Confining the equilibrium size of ¹A₁′ in two electrons on six charges 1/3 (centred trigonal bipyramid)

Two electrons move in the continuum around fixed point charges: X(2) and X(3) are the poles of a trigonal bipyramid and X(4), X(5) and X(6) its equator, all at a distance R from X(1) at its centre. In atomic units Ĥ = h₁ + h₂ + 1/r₁₂ + C/R, with h = −∇²/2 − (1/3)/r_X(1) − (1/3)/r_X(2) − (1/3)/r_X(3) − (1/3)/r_X(4) − (1/3)/r_X(5) − (1/3)/r_X(6). Here C/R is the centres' exact repulsion, so C is 5·(1/9)/1 + 6·(1/9)/1.414 + 3·(1/9)/1.732 + (1/9)/2 ≈ 1.275. The point group is D3h, with X(1) at (0, 0, 0)R, X(2) at (0, 0, 1.00)R and X(4) at (1.00, 0, 0)R and the others placed by symmetry. E(R) is the lowest level in ¹A₁′ (totally symmetric). Where is its minimum, with the shape held fixed?

Bounds are rounded outwards (lower ones down, upper ones up), C is rounded down in the bound for small R, and each chord's constant term comes from its rounded slope. Gaps and percentages come from the printed numbers, and the gaps are rounded up.

At each size, h is replaced by certified lower bounds on its levels, and 1/r₁₂ by the smaller (Q r₁₂ Q)⁻¹ on a set Q of orbital pairs. That is Bazley's lower bound on E, and it also gives a ρ below the next level. A normalized ψ of K correlated Gaussians gives the upper bound λ, with residual r = (Ĥ − λ)ψ. For a shift c that makes Ĥ + c positive, (Ĥ − E)(Ĥ − ρ)/(Ĥ + c) ≥ 0. This weighted form of Temple's inequality puts E within the gap μ(ρ + c)/(ρ − λ) of λ, for a certified μ ≥ ⟨r|(Ĥ + c)⁻¹|r⟩, rounded up far enough to cover the rounding of λ. An uncertified scan with a small basis locates the well and guides the choice of sizes. At R = 1.77, where ρ = −0.216 and c = 1.51:

K | λ | weighted gap
8 | −0.4316 | 0.00348·1.294/0.2156 ≤ 0.0209
16 | −0.43279 | 0.000586·1.294/0.21679 ≤ 0.00350
32 | −0.432981 | 9.03×10⁻⁵·1.294/0.216981 ≤ 0.000539
64 | −0.4330116 | 1.13×10⁻⁵·1.294/0.2170116 ≤ 0.0000674
128 | −0.43301513 | 1.10×10⁻⁶·1.294/0.21701513 ≤ 0.00000656

The well's lowest upper bound is U = −0.43301513, at R = 1.77. Other sizes, each with its own c, can do with fewer Gaussians where they lie well above that:

R | Bazley | ρ | K | λ | weighted gap | best lower bound L | seconds
1 | −0.3375 | 0.024 | 16 | −0.31956 | 0.000624·1.94/0.34356 ≤ 0.00353 | −0.32309 | 15
1.55 | −0.4394 | −0.184 | 32 | −0.428438 | 8.29×10⁻⁵·1.424/0.244438 ≤ 0.000483 | −0.428921 | 21
1.72 | −0.4422 | −0.210 | 128 | −0.43283281 | 1.40×10⁻⁶·1.339/0.22283281 ≤ 0.00000842 | −0.43284123 | 150
1.755 | −0.4419 | −0.214 | 128 | −0.43300337 | 1.23×10⁻⁶·1.31/0.21900337 ≤ 0.00000736 | −0.43301073 | 120
1.77 | −0.4418 | −0.216 | 128 | −0.43301513 | 1.10×10⁻⁶·1.294/0.21701513 ≤ 0.00000656 | −0.43302169 | 140
1.78 | −0.4419 | −0.217 | 128 | −0.43300358 | 1.14×10⁻⁶·1.297/0.21600358 ≤ 0.00000685 | −0.43301043 | 150
1.82 | −0.4475 | −0.225 | 128 | −0.4328116 | 1.70×10⁻⁶·1.265/0.2078116 ≤ 0.0000104 | −0.4328220 | 140
2.05 | −0.4391 | −0.274 | 64 | −0.4281798 | 1.08×10⁻⁵·1.135/0.1541798 ≤ 0.0000796 | −0.4282594 | 43
3.7 | −0.3546 | −0.285 | 8 | −0.3505 | 0.00280·0.611/0.0655 ≤ 0.0262 | −0.3546 | 10
8 | −0.2339 | −0.235 | 8 | −0.2249 | no bound | −0.2339 | 7.6
17 | −0.1969 | −0.198 | 32 | −0.152 | no bound | −0.1969 | 22

Scaling lengths by R turns R²Ĥ into a kinetic energy plus R times a fixed potential, so R²E is concave and lies above its chords. Between sizes a and b, R²(E − U) is therefore at least its own chord less |U|(R − a)(b − R). Give each size with L > U the reach w = R√((L − U)/|U|), rounded down. By Cauchy–Schwarz, E stays above U between two sizes whose reaches add up to more than the step between them:

R | L − U | w | w + next w, against the step
1 | 0.10992513 | 0.503 | 0.653 > 0.55
1.55 | 0.00409413 | 0.15 | 0.1844 > 0.17
1.72 | 0.00017390 | 0.0344 | 0.03999 > 0.035
1.755 | 0.00000440 | 0.00559 | —
1.77 | −0.00000656 | no reach | —
1.78 | 0.00000470 | 0.00586 | 0.04426 > 0.04
1.82 | 0.00019313 | 0.0384 | 0.2524 > 0.23
2.05 | 0.00475573 | 0.214 | 1.784 > 1.65
3.7 | 0.07841513 | 1.57 | 6.99 > 4.3
8 | 0.19911513 | 5.42 | 17.92 > 9
17 | 0.23611513 | 12.5 | —

For small R, uniting the centres and dropping the electrons' repulsion (1s², charge 2) gives E ≥ −4 + 1.2749/R, which is at least 0.24 up to R = 0.3. Its reach there is 0.374, and 0.877 > 0.7 joins it to R = 1. For large R, the lowest level of h is above −0.1538 at R = 17 and never falls on stretching (Lieb and Simon), so from there on E ≥ −0.3076 > U. Over all R, then, E is lowest between R = 1.755 and 1.78 (±0.71%). The chords there, rounded down to R²E ≥ 1.34910026 − 1.52865193R and 1.35796346 − 1.53365939R, keep E above −0.4330251 and −0.4330218, so that minimum is in [−0.4330251, −0.43301513]. The minimum is between 0.32190401 and 0.3219140 below separated centres with one 1s electron on a charge 1/3 and one 1s electron on another charge 1/3 (−1/18 − 1/18 = −1/9), a depth known to ±0.0016%. Other ways of breaking up, or of changing shape, may lie lower. Bazley's bounds alone first exceed U at R = 1 and 3.7, going outwards.